Weighted cluster bounds for the Kondo–Heisenberg model on a chain with triangles and three sites per cell at n = 1

Spin-½ electrons move on an infinite one-dimensional lattice with sites A, B and C in each cell. Each site i also has a localized spin ½, labelled i′. Each cell's bonds, with the far end's cell offset in brackets, are of four types:
  α: A–C, A–C(1)
  β: B–C
  γ: A–A(1)
  δ: C–C(1)
Coordination numbers are 4 for A, 1 for B, and 5 for C.

  H = Σ_bonds [−t T_ij + J′ S_i′·S_j′] + Σ_sites J_K S_i·S_i′,

with T_ij = Σ_σ (c†_iσ c_jσ + h.c.), n_i = n_i↑ + n_i↓ and S_i the spin at i. Here t = 1, J′ = 0.2 and J_K = 0.5. There is n = 1 electron per site, and e is the ground-state energy per site. How well do clusters of 2 to 5 sites bound e from below?

Bounds are rounded outwards (lower ones down, upper ones up), and levels are rounded down unless marked “about”. Unless stated otherwise, gaps and percentages come from the printed numbers.

Single bonds. Sharing each site's terms equally among its bonds writes H as a sum of two-site operators h.
  α, 2 per cell (1 = A, 2 = C): h = −T_12 + 0.2 S_1′·S_2′ + 0.125 S_1·S_1′ + 0.1 S_2·S_2′. With N = 0 to 4 electrons the lowest levels are −0.15, −1.1514, −2.1523, −1.1514 and −0.15.
  β, 1 per cell (1 = B, 2 = C): h = −T_12 + 0.2 S_1′·S_2′ + 0.5 S_1·S_1′ + 0.1 S_2·S_2′. The levels are −0.15, −1.2314, −2.1677, −1.2314 and −0.15.
  γ, 1 per cell (1 = A, 2 = A): h = −T_12 + 0.2 S_1′·S_2′ + 0.125(S_1·S_1′ + S_2·S_2′). The levels are −0.15, −1.1514, −2.1529, −1.1514 and −0.15.
  δ, 1 per cell (1 = C, 2 = C): h = −T_12 + 0.2 S_1′·S_2′ + 0.1(S_1·S_1′ + S_2·S_2′). The levels are −0.15, −0.075 − 0.05√463 ≥ −1.1509, −2.1518, −0.075 − 0.05√463 ≥ −1.1509 and −0.15.
The minima add, so e ≥ [2 × (−2.1523) − 2.1677 − 2.1529 − 2.1518]/3 ≥ −3.5924.

Upper bounds come from trial states. Uncorrelated sites, filled at random so as to minimize just the on-site terms, have energy −0.375. A Fermi sea among frozen local spins (hardly any net spin) gives e ≤ −1.5197. Matrix-product states of bond dimension 16, 40 and 100 give e ≤ −1.4236, −1.5250 and −1.5511. A gap is the distance from a lower bound to −1.5511, relative to the energy −0.375 + 1.5511 = 1.1761 gained over the uncorrelated sites.

Anderson's clusters. Averaging a ground state over the lattice's symmetries keeps its energy and gives equivalent terms equal means. So if a cluster operator h has the same total coefficient, for each type of term, as one cell of H − μ Σ n_i, then 3e − 3μ = ⟨h⟩, which is at least the lowest level λ of h over all sectors of particle number and Sᶻ. Each bound has its own best μ, and a cluster's means refer to a mixture of the lowest states of h with the right density. Several clusters (I, II, …) may share h, and then their λ add. In equal sharing, each of them counts once for every symmetric copy that it has per cell. The table gives the lower bound on e when each total is shared equally, and when the shares are optimized. Sites are named by position, so B1 is site B of cell 1.
row | sites | shape | bonds | largest sector | equal weights | optimized | gap | seconds
(a) | A0 C0 C1; A0 A1 C1; A0 B0 C0 | triangle; triangle; path | 2α 1δ; 2α 1γ; 1α 1β | 56 | −2.5672 | −2.4277 | 75% | 0.3
(b) | A0 B0 C0; B0 C0 C1; A0 A1 C1 | path; path; triangle | 1α 1β; 1β 1δ; 2α 1γ | 56 | −2.6468 | −2.3343 | 67% | 0.3
(c) | A0 C0 A1 C1; A0 A1 B1 C1 | two triangles; triangle, one dangling site | 3α 1γ 1δ; 2α 1β 1γ | 346 | −2.2665 | −2.1743 | 53% | 1
(d) | A0 A1 B1 C1; B0 C0 B1 C1 | triangle, one dangling site; path | 2α 1β 1γ; 2β 1δ | 346 | −2.3241 | −2.2626 | 60% | 0.5
(e) | A0 C0 A1 B1 C1 | two triangles, one dangling site | 3α 1β 1γ 1δ | 2252 | −1.9458 | −1.9029 | 30% | 3

Number the sites as listed, from 1. Row (a) has bonds α 12 13, δ 23 in I, α 13 23, γ 12 in II and α 13, β 23 in III. Its optimized weights, at μ = 0.64, round to
  h on I = −0.78(T_12 + T_13)/2 − T_23 + 0.42(S_2·S_2′ + S_3·S_3′)/2 + 0.28(S_1′·S_2′ + S_1′·S_3′)/2 + 0.2 S_2′·S_3′ − 0.28 n_1 − 0.17(n_2 + n_3)/2.
  h on II = −0.87(T_13 + T_23)/2 − T_12 + 0.5(S_1·S_1′ + S_2·S_2′)/2 + 0.12(S_1′·S_3′ + S_2′·S_3′)/2 + 0.2 S_1′·S_2′ − 0.45(n_1 + n_2)/2 − 0.31 n_3.
  h on III = −0.35 T_13 − T_23 + 0.5 S_2·S_2′ + 0.08 S_3·S_3′ + 0.2 S_2′·S_3′ + 0.09 n_1 − 0.64 n_2 − 0.16 n_3.
With 0, 1, 2, … electrons the lowest levels are about −0.15, −1.54, −2.886, −2.888, −2.889, −2.01, −1.05 on I; −0.15, −1.69, −3.226, −3.231, −3.234, −2.45, −1.67 on II; −0.15, −1.72, −3.085, −3.087, −3.078, −2.34, −1.57 on III. The proved minima give e ≥ [−2.8895 − 3.2344 − 3.0872 + 0.64 × 3]/3 ≥ −2.4304. A separate certificate, not shown, has less rounded coefficients, and its own minima over all particle numbers give −2.4277.

Row (d) has bonds α 14 24, β 34, γ 12 in I and β 12 34, δ 24 in II. In its certificate, at μ = 0.37, h is the sum over rows of the coefficient times the average of the operators.
operators | equal share | mean at equal shares (uncertified) | optimized coefficient, rounded
T_ij on β bonds, total −1:
  I: T_34 | 1/3 | 0.82 | −0.28
  II: T_12, T_34 | 2/3 | 0.84 | −0.72
S_i·S_i′ on B, total 0.5:
  I: S_3·S_3′ | 1/3 | −0.01 | 0.16
  II: S_1·S_1′, S_3·S_3′ | 2/3 | −0.43 | 0.34
S_i·S_i′ on C, total 0.5:
  I: S_4·S_4′ | 1/3 | −0.02 | 0.22
  II: S_2·S_2′, S_4·S_4′ | 2/3 | −0.03 | 0.28
S_i′·S_j′ on β bonds, total 0.2:
  I: S_3′·S_4′ | 1/3 | −0.75 | 0
  II: S_1′·S_2′, S_3′·S_4′ | 2/3 | −0.16 | 0.2
n_i on B, total −0.37:
  I: n_3 | 1/3 | 1.87 | −0.03
  II: n_1, n_3 | 2/3 | 1.13 | −0.34
n_i on C, total −0.37:
  I: n_4 | 1/3 | 0.71 | −0.81
  II: n_2, n_4 | 2/3 | 1.01 | 0.44
The terms that leave no choice add −2(T_14 + T_24)/2 − T_12 + 0.5(S_1·S_1′ + S_2·S_2′)/2 + 0.4(S_1′·S_4′ + S_2′·S_4′)/2 + 0.2 S_1′·S_2′ − 0.37(n_1 + n_2)/2 on I; −T_24 + 0.2 S_2′·S_4′ on II.
The levels are about −0.15, −2.66, −5.03, −5.238, −5.240, −4.82, −4.23, −3.52, −2.57 on I; −0.20, −1.15, −2.10, −2.41, −2.657, −2.660, −2.618, −1.31, 0.00 on II. The proved minima give e ≥ [−5.2404 − 2.6603 + 0.37 × 3]/3 ≥ −2.2636. A separate certificate with less rounded coefficients gives −2.2626. Equal weights let ⟨n_3⟩ in I exceed ⟨n_1⟩ in II by 0.74, and the optimum brings both to about 1.41.

Reweighting (d) gains 0.0615, or 8.0% of its gap at equal weights. By the unrounded bounds of separate runs, reweighting only n_i gives 84% of that gain, only S_i·S_i′ with S_i′·S_j′ gives 32% and only T_ij gives under 1%. Reweighting all but n_i gives 35%, all but S_i·S_i′ with S_i′·S_j′ gives 87% and all but T_ij gives 99%.

The gap 0.7115 of (d) splits among the terms of H by the difference of their uncertified means:
term | coefficient per site | mean in the bound | in the best trial state | part of the gap
T_ij on α bonds | −2/3 | 1.237 | 0.708 | 0.353
T_ij on β bonds | −1/3 | 0.870 | 1.490 | −0.207
T_ij on γ bonds | −1/3 | 1.254 | 0.891 | 0.121
T_ij on δ bonds | −1/3 | 1.703 | 0.469 | 0.411
S_i·S_i′ on B | 1/6 | −0.283 | −0.147 | 0.023
S_i′·S_j′ on β bonds | 1/15 | −0.178 | −0.549 | −0.025
S_i′·S_j′ on δ bonds | 1/15 | −0.672 | −0.184 | 0.033
Four smaller terms, not listed, make up 0.003.

Result: −1.9029 ≤ e ≤ −1.5511, a gap of 30%. The lower bound comes from row (e), by a separate certificate that is not shown. The best mean-field energy found, −1.5197, is too high by 0.0314 to 0.3832.